CH₃ torsion in dichloro(ethyl)borane: the A–E splitting

The CH₃ group of dichloro(ethyl)borane (SMILES CCB(Cl)Cl), with the dihedral Cl–B–C–C near 0°, turns about its C–C bond. In cm⁻¹, on 2π-periodic functions,

H = −5.43 d²/dφ² + V, V = 954(1 − cos 3φ)/2 + 17(1 − cos 6φ)/2.

V was fitted to MP2/def2-TZVP energies along a relaxed scan, and F = 5.43 comes from the reduced moment of inertia; the rounded numbers define H.

H mixes the waves exp(imφ) only within a class of m modulo 3. Let E_A and E_E be the lowest levels for m ≡ 0 and m ≡ 1, and bound δ = E_E − E_A. All claims are about this model, not about experiment.

Bounds, including derived ones, are rounded outwards (lower ones down, upper ones up). Widths, ratios and the difference of two Ritz values come from the printed numbers.

With c = cos 3φ, V = 494 − 477c − 17c² ≥ 0. The positive function exp(bc) has local energy Hψ/ψ = V + 48.87(bc − b²(1 − c²)). At b = 2.15 that is 268.0984 − 371.9295c + 208.9016c², least at c = 0.890, so by Barta's inequality both levels are at least 102.55.

In plane waves the diagonal is 5.43m² + 485.5, and m is coupled to m ± 3 by −238.5 and to m ± 6 by −4.25. For E_E keep the 5 waves m = −5, −2, 1, 4, 7, whose diagonal entries are 621.25, 507.22, 490.93, 572.38, 751.57. The lowest eigenvector of this block is about (0.271, 0.561, 0.636, 0.425, 0.164), and gives E_E ≤ 118.2.

Since V ≥ 0 and E_E ≤ 118.2, on the omitted waves H − E_E is at least the diagonal matrix 5.43m² − 118.2, which is 229.32 at m = −8, 424.8 at m = 10, 538.83 at m = −11 and 799.47 at m = 13, and larger beyond. Eliminating them (a Schur complement) therefore takes at most Σₘ H_am H_mb/(5.43m² − 118.2) from the block, as a matrix in a and b. The corners lose 238.5²/229.32 + 4.25²/538.83 = 248.08 at m = −5 and 238.5²/424.8 + 4.25²/799.47 = 133.93 at m = 7; the off-diagonal entries beside them lose 4.42 and 2.39, and the diagonal loses 0.0788 at m = −2 and 0.0425 at m = 4. With 78.6 subtracted from its diagonal, the lowered block has the positive pivots 294.6, 228.2, 155.6, 114.2, 2.6. So E_E ≥ 78.6.

Keeping more waves of least |m| in each class gives (fewer than 3 do not bound δ, and are left out):

waves | E_A | E_E | δ | width/final δ | time
3 | [−1755, 170] | ≤ 173.9 | no bound | – | 6 ms
5 | [92.6, 116.5] | [78.6, 118.2] | [−38, 26] | 1700000 | 10 ms
7 | [107.5, 108.7] | [107.1, 109.0] | [−1.6, 1.5] | 81000 | 30 ms
9 | [108.002, 108.039] | [107.991, 108.057] | [−0.05, 0.06] | 2900 | 50 ms
11 | [108.01277, 108.01347] | [108.0126, 108.0141] | [−0.0009, 0.0014] | 60 | 60 ms
13 | [108.0129248, 108.0129332] | [108.012960, 108.012981] | [2.6×10⁻⁵, 5.7×10⁻⁵] | 0.81 | 80 ms
15 | [108.012926229, 108.012926297] | [108.01296433, 108.01296452] | [3.803×10⁻⁵, 3.830×10⁻⁵] | 0.0071 | 100 ms
17 | [108.01292623880, 108.01292623918] | [108.0129643573, 108.0129643585] | [3.81181×10⁻⁵, 3.81197×10⁻⁵] | 4.2×10⁻⁵ | 200 ms

With 3 waves the omitted floor, 135.75 at |m| = 5, is not above the rounded upper bound 173.9, so E_E has no Schur bound. Barta's bound misses E_A by 5.5, or 140000 times δ, and the Schur bound overtakes it with 7 waves. The two levels' brackets separate with 13 waves. The difference of two Ritz values is no bound: with 11 waves it is 0.00063. For dichloro(ethyl)borane the splitting is 1.1427 to 1.1428 MHz, 7.02×10⁻⁶ of the free rotor's value 5.43 cm⁻¹.

Changing one thing at a time:

change | waves | E_A | δ | lower end/3.81181×10⁻⁵
CD₃ (F = 2.77) | 23 | [77.917, 77.918] | [2.565×10⁻⁸, 2.566×10⁻⁸] | 0.000673
CT₃ (F = 1.89) | 27 | [64.636, 64.637] | [1.205×10⁻¹⁰, 1.206×10⁻¹⁰] | 3.16×10⁻⁶
cos 6φ term dropped | 17 | [104.81, 104.82] | [4.35375×10⁻⁵, 4.35380×10⁻⁵] | 1.14
coefficient 954 lowered to 810 | 17 | [99.739, 99.740] | [0.0001337, 0.0001338] | 3.51
coefficient 954 raised to 1100 | 19 | [115.80, 115.81] | [1.161×10⁻⁵, 1.162×10⁻⁵] | 0.305

Without the term in cos 6φ H is Mathieu's operator with q = 954/48.87 ≈ 19.5212. The deep-well formula 293.22·√(2/π)·q^(3/4)·exp(−4√q) gives 4.589×10⁻⁵, which is 1.05 times the certified 4.35375×10⁻⁵.

Gaps and ratios use the printed bounds unless stated. Intermediate decimals and uncertified values are each rounded from full precision. The final splitting is the row with 17 waves.